Closed-form bounds for a C₂₀H₁₄ hydrocarbon with four hexagons in the Hubbard model

The molecule is C₂₀H₁₄, with the SMILES C=C1C=CC=C2C=C3C(=CC(=C)C4=CC=CC=C43)C=C12. Its 20 carbons, numbered in that order, have one π orbital each, and the 23 bonds are 1–2–…–12, 13–14–15–16–17–18, 19–20, 2–20, 6–20, 8–18, 9–19, 11–13 and 13–18. The Hamiltonian is H = −t Σ hᵢⱼ + U Σ nᵢ↑nᵢ↓, where hᵢⱼ = Σσ (c†ᵢσ cⱼσ + h.c.) hops along a bond. Here t = 1 and U = 6, so energies are in units of t.

We bracket E₀, the lowest energy of this finite lattice model with 20 π electrons, from the bond graph and its spectrum. Working figures are rounded, while bounds come from interval arithmetic.

Bounds are rounded outwards (lower ones down, upper ones up), and working figures to the nearest. Gaps and percentages come from the printed bounds.

The graph is bipartite, with the 10 atoms 1, 3, 5, 7, 9, 11, 14, 16, 18 and 20 on one sublattice and 10 on the other, so by Lieb's theorem the ground state has spin 0. Its adjacency matrix A has no zero eigenvalues, and the eigenvalues are ±x, where y = x² solves y¹⁰ − 23y⁹ + 219y⁸ − … + 4 = 0. So x = 2.5161, 2.2413, 1.7833, 1.6494, 1.4142, 1.2245, 1.0656, 0.8257, 0.6431 and 0.1231. Dropping the repulsion gives E₀ ≥ −2Σx ≥ −26.973.

Langer and Mattis's bound splits H − 30 by spin, into two copies of Tσ + 1.5Σsᵢ(nᵢσ − ½), where Tσ is one spin's hopping and sᵢ = 2nᵢ,−σ − 1 = ±1 is conserved. With s the diagonal matrix of those signs, each is at least −½tr√(A² + 2.25 − 1.5(As + sA)). Changing sign on one sublattice reverses only the last term, so by concavity it can be dropped:
E₀ ≥ 30 − tr√(A² + 2.25) ≈ 30 − 2(2.9293 + 2.6969 + 2.3303 + 2.2295 + 2.0615 + 1.9363 + 1.8400 + 1.7122 + 1.6320 + 1.5050) = −11.7460, and the certified bound is E₀ ≥ −11.747.

Counting closed walks avoids the eigenvalues. From tr A² = 46, Jensen's inequality gives E₀ ≥ 30 − 20√(23/10 + 2.25) ≥ −12.662. The graph has 23 bonds, 34 two-bond paths, 49 three-bond paths, eight three-armed stars and four 6-cycles, so tr A⁴ = 2×23 + 4×34 = 182 and tr A⁶ = 2×23 + 12×34 + 6×49 + 12×8 + 12×4 = 892. The Gauss rule with these moments of y = x² has nodes at the roots of 127y² − 789y + 659, 0.9944 and 5.2182, with weights 13.8179 and 6.1821. It can only overestimate √(y + 2.25), whose fourth derivative is negative, so E₀ ≥ −11.784, which recovers 96% of the 0.915 that Jensen lost.

For upper bounds, let the two spins fill the negative levels of −A with opposite staggered potentials ±Δ. At Δ = 2.6, with ω = √(x² + Δ²), each eigenvalue ±x contributes −x²/ω to the hopping energy and Δ/ω to the total staggered moment.

x | eigenvalues | ω | x²/ω | Δ/ω
2.5161 | 2 | 3.618 | 1.750 | 0.719
2.2413 | 2 | 3.433 | 1.463 | 0.757
1.7833 | 2 | 3.153 | 1.009 | 0.825
1.6494 | 2 | 3.079 | 0.884 | 0.844
1.4142 | 2 | 2.960 | 0.676 | 0.878
1.2245 | 2 | 2.874 | 0.522 | 0.905
1.0656 | 2 | 2.810 | 0.404 | 0.925
0.8257 | 2 | 2.728 | 0.250 | 0.953
0.6431 | 2 | 2.678 | 0.154 | 0.971
0.1231 | 2 | 2.603 | 0.006 | 0.999

The hopping energy is −14.236, and the moment per atom is m = 0.8776. Each atom's double occupancy is (1 − mᵢ²)/4, and uneven moments only lower the total, so this spin-density wave's repulsion is at most 30(1 − m²) ≈ 6.895, and E₀ ≤ −7.341. A self-consistent unrestricted determinant reaches −7.370, with |n↑ − n↓| = 0.95 (1, 12), 0.89 (3, 4, 5, 7, 10, 14, 15, 16, 17, 19) and 0.84 (2, 6, 8, 9, 11, 13, 18, 20) on the atoms in brackets.

A product of singlets puts the six-electron ground state on the hexagons {2, 3, 4, 5, 6, 20} and {13, 14, 15, 16, 17, 18} (at most −2.6485 each) and the two-electron one on 7–8, 9–19 and 11–12 (3 − √13 = −0.6056 each), and leaves one electron on each of atoms 1 and 10. The other eight bonds average to zero, so E₀ ≤ −7.113.

With the unrestricted determinant, −11.747 ≤ E₀ ≤ −7.370, a gap of 59% of that state's binding energy from separate atoms. Redoing the closed-form constructions at other U, with Δ retuned (to 0, the free determinant, for U ≤ 1), gives:

U | E₀ ≥ | ≤ spin-density wave | ≤ product of singlets | gap to the best of these
0.5 | −24.690 | −24.472 | −19.847 | 0.89%
1 | −22.729 | −21.972 | −17.886 | 3.4%
2 | −19.464 | −17.111 | −14.527 | 14%
4 | −14.806 | −10.496 | −9.822 | 41%
8 | −9.639 | −5.608 | −5.512 | 72%
16 | −5.440 | −2.856 | −2.859 | 90%